Is the CCSD density matrix that of any state? Methyldiazene (CH₃NNH) with C–N2 at 1.7 Å, (8e, 7o)

The model geometry is Cs, with these bond lengths in Å: N1–N2 1.23; C–N2 1.45; N1–H1 1.03; C–H2 1.10; C–H3, C–H4 1.10. Angles: N1–N2–C 113°, H2–C–N2 113°, H3–C–N2 108°, H1–N1–N2 107°. Dihedrals: H3–C–N2–N1 −122°, N1–N2–C–H2 0°, H1–N1–N2–C 180°. From there C–N2 is set to 1.7 Å, the pieces moving rigidly. H is the Coulomb Hamiltonian of 8 electrons in the 7 natural orbitals of a ¹A′ CASSCF/cc-pVDZ solution, with 8 inner orbitals (7 a′, 1 a″) kept full. This finite model is defined by its integrals in double precision, and its lower bounds say nothing about the continuum.

Orbitals (Cs labels; main atomic weights):
1 (a′): σ(N1–N2, C–N2); N2 2s 67%, N1 2p 12%
2 (a′): σ(N1–N2); N2 2p 49%, N1 2p 46%
3 (a′): σ(C–N2); N2 2p 53%, C 2p 36%
4 (a″): π(N1–N2); N1 2p 51%, N2 2p 48%
5 (a″): π*(N1–N2); N2 2p 51%, N1 2p 48%
6 (a′): σ*(C–N2); C 2p 42%, N2 2p 35%
7 (a′): σ*(N1–N2); N2 2p 35%, N1 2p 34%

The determinant Φ with occupations |2222000⟩ lies at −149.0187 hartree. E is H's lowest singlet eigenvalue, in millihartree (mEh) from there, and −E will be called the correlation energy. Which positivity conditions do the CCSD moments break, and does that take the CCSD energy below E?

Energy bounds are rounded outwards (lower ones down, upper ones up), and the Hartree–Fock, MP2, CCSD and CCSD(T) energies towards E. The bounds' gaps, and the percentages that follow, come from the printed numbers.

⟨H⟩ is linear in the one- and two-electron density matrices (the moments), so its minimum under conditions that every state obeys is a lower bound, here certified in interval arithmetic. The minimizing moments are called the optimum. With annihilators a, occupations n = a†a and their total N, ⟨B†B⟩ ≥ 0 for any linear combination B of monomials aa (D), a†a† (Q) or a†a (G). For aaa (T1) or a†aa (T2), the three-electron terms cancel in ⟨B†B + BB†⟩ ≥ 0. The moments are spin-invariant, and obey the sum rules ⟨X(N − 8)⟩ = ⟨XS_z⟩ = 0 for X = 1 or a†a.

Full CI (260 ¹A′ functions) gives a state Ψ with the leading weights |2222000⟩ 0.923, |2220200⟩ 0.030, |2202020⟩ 0.021, |2121101⟩ 0.011, |2022002⟩ 0.0040, |2211110⟩ 0.0028. Ψ proves E ≤ −121.247 and is numerically exact, so a lower bound's gap to that is its own slack. MP2, CCSD (iterated from the CISD amplitudes) and CCSD(T) are floating-point values for the same H, on the restricted Hartree–Fock solution that Φ relaxes to. Its HOMO–LUMO gap is 0.66 hartree. In mEh from Φ, it lies at −0.120, MP2 at −98.902, CCSD at −120.279 and CCSD(T) at −120.625.

The CCSD moments are symmetrized matrix elements between its left (Λ) and right states. They obey the sum rules and give its energy, but since the two states differ, squares need not be positive. Like the optima, they are uncertified. In this selection, n with no arrow counts both spins, and S is an orbital's spin.
rounded mean of | Ψ | CCSD | DQG+T1+T2 | DQG
n₁ | 1.994 | 1.994 | 1.994 | 1.987
n₂ | 1.977 | 1.978 | 1.976 | 1.973
n₃ | 1.951 | 1.951 | 1.950 | 1.946
n₄ | 1.920 | 1.922 | 1.920 | 1.912
n₅ | 0.083 | 0.081 | 0.083 | 0.099
n₆ | 0.051 | 0.051 | 0.052 | 0.055
n₇ | 0.024 | 0.024 | 0.025 | 0.027
a†₅↑a†₅↓a₄↓a₄↑ | −0.173 | −0.172 | −0.173 | −0.184
a†₆↑a†₆↓a₃↓a₃↑ | −0.147 | −0.147 | −0.147 | −0.154
a†₇↑a†₇↓a₂↓a₂↑ | −0.066 | −0.066 | −0.067 | −0.074
S₄·S₅ | −0.009 | −0.009 | −0.009 | −0.008
S₂·S₇ | −0.009 | −0.008 | −0.008 | −0.009

An eigenvalue is the least value of a condition's mean square over B with coefficients of norm 1. For the CCSD moments:
condition | eigenvalue | its operator B
D | −0.00009 | 0.52 a₇↓a₅↑ − 0.52 a₇↑a₅↓ − 0.48 a₆↓a₅↑ + 0.48 a₆↑a₅↓ + …
Q | −0.00015 | 0.83 a†₄↑a†₄↓ − 0.49 a†₃↑a†₃↓ − 0.16 a†₂↑a†₂↓ + 0.15 a†₅↑a†₅↓ + …
G | −0.00020 | 0.50 a†₄↑a₅↑ − 0.50 a†₄↓a₅↓ − 0.48 a†₃↑a₆↑ + 0.48 a†₃↓a₆↓ + …
T1 | −0.00010 | 0.77 a₅↓a₅↑a₁↑ − 0.35 a₆↓a₆↑a₁↑ + 0.24 a₇↓a₆↑a₃↑ − 0.18 a₇↓a₇↑a₁↑ + 0.17 a₇↓a₆↑a₁↑ + …
T2 | −0.00028 | 0.53 n₅↑a₄↑ + 0.43 n₅↓a₄↑ − 0.30 a†₇↑a₅↑a₂↑ − 0.26 n₄↓a₄↑ − 0.25 a†₄↓a₅↓a₅↑ + …

CCSD violates D, for example on orbitals 1 [σ(N1–N2, C–N2)], 2 [σ(N1–N2)], 4 [π(N1–N2)], 5 [π*(N1–N2)] and 7 [σ*(N1–N2)]. Take B₁ = a₄↑a₁↑, B₂ = a₄↑a₂↑ and B₃ = a₇↑a₅↑.
rounded mean of | Ψ | CCSD
B₁†B₁ = n₁↑n₄↑ | 0.957289 | 0.958288
B₂†B₂ = n₂↑n₄↑ | 0.950947 | 0.951598
B₃†B₃ = n₅↑n₇↑ | 0.002564 | 0.001848
B₁†B₂ = n₄↑a†₁↑a₂↑ | −0.000360 | −0.000423
B₁†B₃ = a†₁↑a†₄↑a₇↑a₅↑ | 0.008431 | 0.008293
B₂†B₃ = a†₂↑a†₄↑a₇↑a₅↑ | −0.042550 | −0.041395
For B = B₁ − 4B₂ − 89B₃, the last column gives ⟨B†B⟩ = 0.958288 + 16×0.951598 + 7921×0.001848 + 8×0.000423 − 178×0.008293 − 712×0.041395 = −0.124146, against 4.688447 in Ψ.

CCSD violates Q, for example on orbitals 2 [σ(N1–N2)], 4 [π(N1–N2)] and 5 [π*(N1–N2)]. Take B₁ = a†₅↑a†₅↓, B₂ = a†₄↑a†₄↓ and B₃ = a†₂↑a†₂↓.
rounded mean of | Ψ | CCSD
B₁†B₁ = (1−n₅↑)(1−n₅↓) = 1 − n₅↑ − n₅↓ + n₅↑n₅↓ | 0.95075 | 0.95182
B₂†B₂ = (1−n₄↑)(1−n₄↓) = 1 − n₄↑ − n₄↓ + n₄↑n₄↓ | 0.03204 | 0.03117
B₃†B₃ = (1−n₂↑)(1−n₂↓) = 1 − n₂↑ − n₂↓ + n₂↑n₂↓ | 0.00490 | 0.00457
B₁†B₂ = a₅↓a₅↑a†₄↑a†₄↓ = a†₄↑a†₄↓a₅↓a₅↑ | −0.17330 | −0.17201
B₁†B₃ = a₅↓a₅↑a†₂↑a†₂↓ = a†₂↑a†₂↓a₅↓a₅↑ | −0.01411 | −0.01397
B₂†B₃ = a₄↓a₄↑a†₂↑a†₂↓ = a†₂↑a†₂↓a₄↓a₄↑ | 0.00340 | 0.00344
For B = 2B₁ + 11B₂ − 2B₃, the last column gives ⟨B†B⟩ = 4×0.95182 + 121×0.03117 + 4×0.00457 − 44×0.17201 + 8×0.01397 − 44×0.00344 = −0.01091, against 0.03752 in Ψ.

CCSD violates G, for example on orbitals 2 [σ(N1–N2)], 4 [π(N1–N2)], 5 [π*(N1–N2)] and 7 [σ*(N1–N2)]. Take B₁ = a†₇↑a₄↓, B₂ = a†₅↑a₂↓ and B₃ = a†₄↑a₇↓.
rounded mean of | Ψ | CCSD
B₁†B₁ = n₄↓(1−n₇↑) = n₄↓ − n₄↓n₇↑ | 0.952493 | 0.953178
B₂†B₂ = n₂↓(1−n₅↑) = n₂↓ − n₂↓n₅↑ | 0.951476 | 0.952258
B₃†B₃ = (1−n₄↑)n₇↓ = n₇↓ − n₄↑n₇↓ | 0.004509 | 0.003861
B₁†B₂ = a†₄↓a₇↑a†₅↑a₂↓ = −a†₄↓a†₅↑a₇↑a₂↓ | −0.001606 | −0.001630
B₁†B₃ = a†₄↓a₇↑a†₄↑a₇↓ = −a†₄↑a†₄↓a₇↓a₇↑ | 0.013355 | 0.013331
B₂†B₃ = a†₂↓a₅↑a†₄↑a₇↓ = a†₂↓a†₄↑a₇↓a₅↑ | −0.060366 | −0.059405
For B = B₁ − 4B₂ − 62B₃, the last column gives ⟨B†B⟩ = 0.953178 + 16×0.952258 + 3844×0.003861 + 8×0.001630 − 124×0.013331 − 496×0.059405 = −0.073894, against 1.923997 in Ψ.

The lower bounds L are:
conditions | L | gap over −E | seconds
DQ | −515.495 | 325% | 0.2
DQG | −131.509 | 8.5% | 0.3
DQG+T1 | −125.601 | 3.6% | 0.5
DQG+T1+T2 | −121.685 | 0.36% | 2.9
Each comes with an identity ⟨H⟩ − L = a sum of squares, which holds for any moments that obey the sum rules. Split by condition, the certificates found give, in mEh:
certificate | moments | D | Q | G | T1 | T2 | rounding | ⟨H⟩ − L
DQ | Ψ | 148.375 | 245.872 | – | – | – | 0.001 | 394.248
DQ | CCSD | 148.104 | 247.112 | – | – | – | 0.000 | 395.216
DQG | Ψ | 0.261 | 2.240 | 7.760 | – | – | 0.001 | 10.262
DQG | CCSD | 0.218 | 2.285 | 8.727 | – | – | 0.000 | 11.230
DQG+T1 | Ψ | 0.073 | 0.296 | 1.672 | 2.311 | – | 0.002 | 4.354
DQG+T1 | CCSD | 0.047 | 0.196 | 3.107 | 1.971 | – | 0.001 | 5.322
DQG+T1+T2 | Ψ | 0.000 | 0.005 | 0.210 | 0.000 | 0.223 | 0.000 | 0.438
DQG+T1+T2 | CCSD | 0.000 | 0.000 | 0.677 | 0.000 | 0.730 | −0.001 | 1.406

CCSD is at least 0.968 mEh above E (about 0.80% of −E), although no state has its moments. CCSD(T) is at least 0.622 mEh above E (about 0.51% of −E). MP2 is at least 22.345 mEh above E (about 18% of −E).